Relaxation of a shock in a biased exclusion process with up to 4 particles a site

A particle hops from a site with a to a neighbour with b at rate u(a)v(b) times 9/10 to the right and 1/10 to the left, where u(1…4) = 1, 1, 1, 1 and v(0…3) = 1, 1, 1, 1. Detailed balance makes minus the generator similar to a symmetric H = Σhᵢ on the infinite chain. Bound Δ, the infimum of its positive spectrum over finite changes to the empty chain, the full chain and the kink that is empty on the left and full on the right.

All bounds are rounded outwards (lower ones down, upper ones up). The percentage width comes from the printed bounds, as does the percentage after “at least”, which is rounded down.

By occupations, minus the generator has these nonzero blocks on one bond:
01 10 (and 1 more with this spectrum): [[1,−1], [−9,9]]/10, eigenvalues 0, 1
02 11 20 (and 1 more with this spectrum): [[1,−1,0], [−9,10,−1], [0,−9,9]]/10, eigenvalues 0, 7/10, 13/10
03 12 21 30 (and 1 more with this spectrum): [[1,−1,0,0], [−9,10,−1,0], [0,−9,10,−1], [0,0,−9,9]]/10, characteristic polynomial x(x − 1)(50x² − 100x + 41), eigenvalues 0, (10 − 3√2)/10, 1, (10 + 3√2)/10
04 13 22 31 40: [[1,−1,0,0,0], [−9,10,−1,0,0], [0,−9,10,−1,0], [0,0,−9,10,−1], [0,0,0,−9,9]]/10, characteristic polynomial x(100x² − 170x + 61)(100x² − 230x + 121), eigenvalues 0, (17 − 3√5)/20, (23 − 3√5)/20, (17 + 3√5)/20, (23 + 3√5)/20
The largest eigenvalue of any block is at most 3/2. The slowest blocks on two bonds are
002 011 020 101 110 200 (and 1 more with this spectrum): [[1,−1,0,0,0,0], [−9,11,−1,−1,0,0], [0,−9,10,0,−1,0], [0,−9,0,10,−1,0], [0,0,−9,−9,19,−1], [0,0,0,0,−9,9]]/10, characteristic polynomial x(x − 1)(50x² − 100x + 41)(50x² − 150x + 91), eigenvalues 0, (10 − 3√2)/10, (15 − √43)/10, 1, (10 + 3√2)/10, …
3 particles (and 1 more with this spectrum): characteristic polynomial x(100x² − 170x + 61)(100x² − 230x + 121)(100x² − 300x + 191)(100x³ − 500x² + 755x − 328), eigenvalues 0, (17 − 3√5)/20, 0.755, (23 − 3√5)/20, (15 − √34)/10, …
4 particles (and 1 more with this spectrum): eigenvalues 0, (10 − 3√3)/10, 7/10, 0.710, 0.835, …
5 particles (and 1 more with this spectrum): eigenvalues 0, 0.557, 0.701, 0.792, 0.827, …
6 particles: eigenvalues 0, 0.632, 0.684, 0.745, 0.789, …

Upper bounds. A lone particle or hole has the band w(1 − (3/5)cos k), with w = 1, so Δ ≤ 2/5. A kink's sector has exactly one zero mode, so by min–max the second level of any truncation is at least Δ. The configurations …0044…, …001344…, …0010344…, …002244…, …0014344… give [[1,−1,0,0,0], [−9,12,−1,−1,−1], [0,−9,12,0,0], [0,−9,0,12,0], [0,−9,0,0,12]]/10, whose lowest level is about 0.00691 and whose second is at most 0.746. A droplet, a few particles in the empty chain or holes in the full one, has no zero mode, so its first level counts. It is taken up to translation, at k = 0. Keeping more and more configurations, and leaving out sectors that repeat a last bound:
sector of | configurations kept | Δ ≤ | seconds, including any abandoned larger truncations
…0044… | 5, 23, 226 | 0.746, 0.450, 0.3862 | 0.5
…00144… | 7, 29, 272 | 0.787, 0.512, 0.431 | 0.5
…00244… | 8, 32, 290 | 0.747, 0.531, 0.439 | 0.8
…00200… | 3, 5, 9, 15, 31 | 0.663, 0.643, 0.641, 0.641, 0.641 | 0.04
…00300… | 6, 15, 45, 120, 496 | 0.757, 0.744, 0.743, 0.743, 0.743 | 0.9
…00400… | 7, 22, 95, 372 | 0.799, 0.782, 0.781, 0.781 | 1
…004100… | 12, 45, 238 | 0.936, 0.833, 0.831 | 0.9
…440344… | 12, 45, 238 | 0.846, 0.832, 0.831 | 0.8

Lower bounds. Let εₘ be the least nonzero level of m consecutive terms with open ends. Terms more than 1 apart commute, so their products are ≥ 0, and ‖h‖ ≤ 3/2. Squaring the block and adding its translates, as Knabe did, then gives Δ ≥ (mεₘ − 3/2)/(m − 1). Gosset and Mozgunov's weights j(m + 1 − j) on the terms give (25/21)(ε₄ − 3/10) at m = 4. More flexibly, a semidefinite program makes Σᵢⱼhᵢhⱼ/(m − |i − j|) − γΣhᵢ/m + Y⊗1 − 1⊗Y ≥ 0 on the block, where Y acts on the excited states of m − 1 terms, within each class of strings that they connect. Over all translates Y cancels and only distant products are missing, so H² ≥ γH and Δ ≥ γ.
m | largest matrix | εₘ ≥ | particles in it | Knabe | Gosset–Mozgunov | unknowns in Y | γ | seconds
2 | 19 | 0.4803 | 4 | none | none | 30 | 0.373 | 0.07
3 | 85 | 0.4430 | 8 | none | none | 813 | 0.3813 | 1
4 | 381 | 0.4251 | 8 | 0.0668 | 0.148 | – | not run | 0.5

What mattered at m = 3. Each version of that inequality is limited by a worst block state (uncertified), whose products at distance 0, 1, … add up to about the best γ, in units of its energy. With Y = 0 it has 18, 64, 18% of its energy on successive terms, whereas Y forces equal shares.
version | % of its energy in the leading parts of h, by particles n on the bond | products by distance | γ
Y = 0 | n = 4: 61, n = 1: 15, n = 7: 15, n = 2: 3, the rest: 6 | 0.770, −0.459, 0.004 | 0.315
no products beyond distance 1 | n = 4: 37, n = 1: 28, n = 7: 28, n = 2: 2, the rest: 5 | 0.845, −0.471 | 0.374
full | n = 4: 35, n = 1: 29, n = 7: 29, n = 2: 2, the rest: 5 | 0.850, −0.471, 0.002 | 0.3813

So 0.3813 ≤ Δ ≤ 0.3862, a width of 1.3% of the upper bound. The sector of …0044… therefore has a level at least 3.4% below the lone particle's and hole's bands.